A wire network of eight cells at flux 1/8 per square

· 1 2 ·
3 3 2 ·
4 5 6 7
8 · · ·

Equal digits mark the unit squares of one cell, and thin wires follow the cells' outlines. With f = 1/8 flux quanta per square, bound the lowest eigenvalue λ of (−i d/ds − a)², where a is the vector potential along a wire and junctions are Kirchhoff. In a superconductor, λ sets the Little–Parks shift of Tc.

Bounds are rounded outwards (lower ones down, upper ones up). Percentages come from the printed bounds.

From the picture's lower left corner, the junctions are at A(2, 4), B(1, 3), C(2, 3), D(0, 2), E(1, 2), F(2, 2), G(3, 2), H(0, 1), I(1, 1), J(2, 1), K(3, 1). A ring of length P whose flux is δ from an integer costs at least (2πδ/P)². Share out each wire's kinetic energy among rings:

cells enclosed | wires | P | flux | level | share | share×level ≥
1 | AB AC BC | 4 | 1/8 | π²/256 | 1/4 | 0.0096
7 | GK GK′ | 4 | 1/8 | π²/256 | 1/2 | 0.0192
8 | HI HI′ | 4 | 1/8 | π²/256 | 1/2 | 0.0192
1, 2, 6 | AB AG BC CF FJ GK JK | 10 | 1/2 | π²/100 | 1/4 | 0.0246
1, 3, 4 | AB AC BD CF DH EF EI HI | 10 | 1/2 | π²/100 | 1/4 | 0.0246
2, 3, 5 | AC AG BC BD DE EI FG FJ IJ | 12 | 5/8 | π²/256 | 1/4 | 0.0096
2, 6, 7 | AC AG CF FJ GK′ JK | 10 | 1/2 | π²/100 | 1/4 | 0.0246
3, 4, 8 | BC BD CF DH EF EI HI′ | 10 | 1/2 | π²/100 | 1/4 | 0.0246
1, 2, 3, 5 | AB AG BD DE EI FG FJ IJ | 12 | 3/4 | π²/576 | 1/4 | 0.0042
4, 5, 6, 7 | DE DH EF FG GK′ HI IJ JK | 10 | 1/2 | π²/100 | 1/4 | 0.0246
4, 5, 6, 8 | DE DH EF FG GK HI′ IJ JK | 10 | 1/2 | π²/100 | 1/4 | 0.0246

No wire's shares may exceed 1 in all, and each wire collects share×level from every ring through it. The phase θ is for later.

wire | cells beside it | ℓ | θ = 2πf∫x dy | share used | cost per probability
AB | 1 | 2 | −π/4 | 1 | 0.0096 + 0.0246 + 0.0246 + 0.0042 = 0.0630
AC | 1, 2 | 1 | −π/2 | 1 | 0.0096 + 0.0246 + 0.0096 + 0.0246 = 0.0684
AG | 2 | 3 | −3π/2 | 1 | 0.0246 + 0.0096 + 0.0246 + 0.0042 = 0.0630
BC | 1, 3 | 1 | 0 | 1 | 0.0096 + 0.0246 + 0.0096 + 0.0246 = 0.0684
BD | 3 | 2 | 0 | 1 | 0.0246 + 0.0096 + 0.0246 + 0.0042 = 0.0630
CF | 2, 3 | 1 | −π/2 | 1 | 0.0246 + 0.0246 + 0.0246 + 0.0246 = 0.0984
DE | 3, 4 | 1 | 0 | 1 | 0.0096 + 0.0042 + 0.0246 + 0.0246 = 0.0630
DH | 4 | 1 | 0 | 1 | 0.0246 + 0.0246 + 0.0246 + 0.0246 = 0.0984
EF | 3, 5 | 1 | 0 | 1 | 0.0246 + 0.0246 + 0.0246 + 0.0246 = 0.0984
EI | 4, 5 | 1 | −π/4 | 1 | 0.0246 + 0.0096 + 0.0246 + 0.0042 = 0.0630
FG | 2, 6 | 1 | 0 | 1 | 0.0096 + 0.0042 + 0.0246 + 0.0246 = 0.0630
FJ | 5, 6 | 1 | −π/2 | 1 | 0.0246 + 0.0096 + 0.0246 + 0.0042 = 0.0630
GK | 6, 7 | 1 | −3π/4 | 1 | 0.0192 + 0.0246 + 0.0246 = 0.0684
GK′ | 7 | 3 | −π | 1 | 0.0192 + 0.0246 + 0.0246 = 0.0684
HI | 4, 8 | 1 | 0 | 1 | 0.0192 + 0.0246 + 0.0246 = 0.0684
HI′ | 8 | 3 | π/4 | 1 | 0.0192 + 0.0246 + 0.0246 = 0.0684
IJ | 5 | 1 | 0 | 1 | 0.0096 + 0.0042 + 0.0246 + 0.0246 = 0.0630
JK | 6 | 1 | 0 | 1 | 0.0246 + 0.0246 + 0.0246 + 0.0246 = 0.0984

The cheapest wire bounds the whole, so λ ≥ 0.0630, set by AB, AG, BD, DE, EI, FG, FJ and IJ. From above, London's trial state has constant modulus. If its phase winds (0, 0, 0, 0, 0, 0, 0, 0) times around the cells, its loop currents 2πj obey Kirchhoff's equations, with lengths as resistances and winding − flux as the source:

4j₁ − j₂ − j₃ = −1/8
−j₁ + 6j₂ − j₃ − j₆ = −1/4
−j₁ − j₂ + 6j₃ − j₄ − j₅ = −1/4
−j₃ + 4j₄ − j₅ − j₈ = −1/8
−j₃ − j₄ + 4j₅ − j₆ = −1/8
−j₂ − j₅ + 4j₆ − j₇ = −1/8
−j₆ + 4j₇ = −1/8
−j₄ + 4j₈ = −1/8

Thus j ≈ (−0.0788, −0.0874, −0.1029, −0.0970, −0.1044, −0.0928, −0.0545, −0.0555), and Σj×(right side) ≈ 0.1080. Times 4π², over the total length 26, this gives λ ≤ 0.1640. The windings (0, 0, 1, 0, 0, 0, 0, 0) give the next-lowest value, 0.1752.

Solving on each wire gives an exact count. The levels below k² number Σ⌊kℓ/π⌋ plus the negative pivots of the Hermitian matrix with diagonal Σ cot kℓ and off-diagonals −Σexp(iθ)/sin kℓ.

Here every kℓ is below π, so only the pivots count.

k | pivots, A to K | count
0.363 | 4.28, 4.36, 3.09, 5.37, 6.42, 6.54, 4.46, 3.84, 2.63, 3.29, 0.0014 | 0
0.3631 | 4.28, 4.35, 3.09, 5.37, 6.42, 6.54, 4.46, 3.83, 2.63, 3.29, −0.0017 | 1

The count gives 0.131769 ≤ λ ≤ 0.131842. The rings reach 48% of that upper bound, and London's exceeds it by 24%.

The three methods at this and other fields:

flux f | rings' bound, best shares | λ | London's bound | windings
1/12 | 0.0375 | 0.0697 to 0.0698 | 0.0729 | (0, 0, 0, 0, 0, 0, 0, 0)
1/8 | 0.0675 | 0.131769 to 0.131842 | 0.164 | (0, 0, 0, 0, 0, 0, 0, 0)
1/6 | 0.0944 | 0.173 to 0.174 | 0.199 | (0, 0, 1, 0, 0, 0, 0, 0)
1/4 | 0.122 | 0.224 to 0.225 | 0.281 | (0, 1, 1, 0, 0, 0, 0, 0)
1/3 | 0.0793 | 0.264 to 0.265 | 0.401 | (0, 1, 1, 0, 1, 0, 0, 0)
5/12 | 0.0594 | 0.280 to 0.281 | 0.414 | (0, 1, 1, 1, 0, 1, 0, 0)
1/2 | 0.126 | 0.315 to 0.316 | 0.446 | (0, 1, 1, 1, 0, 1, 0, 0)